Closed-form bounds for a C₂₀H₁₆ hydrocarbon with three hexagons in the Hubbard model

The molecule is C₂₀H₁₆, with the SMILES C=Cc1ccc2ccccc2c1C=Cc1ccccc1. Its 20 carbons, numbered in that order, have one π orbital each, and the 22 bonds are 1–2–…–20, 3–12, 6–11 and 15–20. The Hamiltonian is H = −t Σ hᵢⱼ + U Σ nᵢ↑nᵢ↓, where hᵢⱼ = Σσ (c†ᵢσ cⱼσ + h.c.) hops along a bond. Here t = 1 and U = 1, so energies are in units of t.

We bracket E₀, the lowest energy of this finite lattice model with 20 π electrons, from the bond graph and its spectrum. Working figures are rounded, while bounds come from interval arithmetic.

Bounds are rounded outwards (lower ones down, upper ones up), and working figures to the nearest. Gaps and percentages come from the printed bounds.

The graph is bipartite, with the 10 atoms 1, 3, 5, 7, 9, 11, 13, 15, 17 and 19 on one sublattice and 10 on the other, so by Lieb's theorem the ground state has spin 0. Its adjacency matrix A has no zero eigenvalues, and the eigenvalues are ±x, where y = x² solves y¹⁰ − 22y⁹ + 202y⁸ − … + 36 = 0. So x = 2.4196, 2.1372, 1.8576, 1.5412, 1.3332, 1.2211, 1, 0.8525, 0.7867 and 0.3712. Dropping the repulsion gives E₀ ≥ −2Σx ≥ −27.041.

Langer and Mattis's bound splits H − 5 by spin, into two copies of Tσ + 0.25Σsᵢ(nᵢσ − ½), where Tσ is one spin's hopping and sᵢ = 2nᵢ,−σ − 1 = ±1 is conserved. With s the diagonal matrix of those signs, each is at least −½tr√(A² + 0.0625 − 0.25(As + sA)). Changing sign on one sublattice reverses only the last term, so by concavity it can be dropped:
E₀ ≥ 5 − tr√(A² + 0.0625) ≈ 5 − 2(2.4325 + 2.1518 + 1.8743 + 1.5613 + 1.3564 + 1.2464 + 1.0308 + 0.8884 + 0.8255 + 0.4475) = −22.6298, and the certified bound is E₀ ≥ −22.630.

Counting closed walks avoids the eigenvalues. From tr A² = 44, Jensen's inequality gives E₀ ≥ 5 − 20√(11/5 + 0.0625) ≥ −25.084. The graph has 22 bonds, 29 two-bond paths, 39 three-bond paths, five three-armed stars and three 6-cycles, so tr A⁴ = 2×22 + 4×29 = 160 and tr A⁶ = 2×22 + 12×29 + 6×39 + 12×5 + 12×3 = 722. The Gauss rule with these moments of y = x² has nodes at the roots of 158y² − 925y + 771, 1.0066 and 4.8479, with weights 13.7863 and 6.2137. It can only overestimate √(y + 0.0625), whose fourth derivative is negative, so E₀ ≥ −23.024, which recovers 84% of the 2.454 that Jensen lost.

From above, the free determinant has double occupancy 1/4 on each atom, so E₀ ≤ 5 − 2Σx ≤ −22.040.

The free determinant Φ can also be mixed with Σ(nᵢ↑ − ½)(nᵢ↓ − ½)Φ. Φ's bond orders pᵢⱼ = (sign A)ᵢⱼ are 0.895 (1–2), 0.430 (2–3), 0.564 (3–4), 0.585 (3–12), 0.730 (4–5), 0.538 (5–6), 0.562 (6–7), 0.523 (6–11), 0.718 (7–8), 0.609 (8–9), 0.714 (9–10), 0.573 (10–11), 0.501 (11–12), 0.474 (12–13), 0.795 (13–14), 0.440 (14–15), 0.598 (15–16), 0.682 (16–17) and 0.656 (17–18) up to symmetry. Before rounding, they have Σp⁴ = 3.8996 over all pairs and Σp³ = 5.6339 over bonds. By Wick's theorem the new state has norm² v = (20 + 2×3.8996)/16 = 1.7375, and lies (27.0406 + 2×5.6339)/(4v) = 5.5120 above Φ. This two-state mixture has about −22.0406 + 2.7560 − √(2.7560² + v), and gives E₀ ≤ −22.339.

With the two-state mixture, −22.630 ≤ E₀ ≤ −22.339, a gap of 1.3% of that state's binding energy from separate atoms. Redoing the closed-form constructions at other U gives:

U | E₀ ≥ | ≤ free determinant | ≤ two-state mixture | gap to the best of these
0.25 | −25.829 | −25.790 | −25.810 | 0.074%
0.5 | −24.692 | −24.540 | −24.618 | 0.30%
2 | −19.229 | −17.040 | −18.098 | 6.2%
3 | −16.575 | −12.040 | −14.104 | 18%
4 | −14.474 | −7.040 | −10.233 | 41%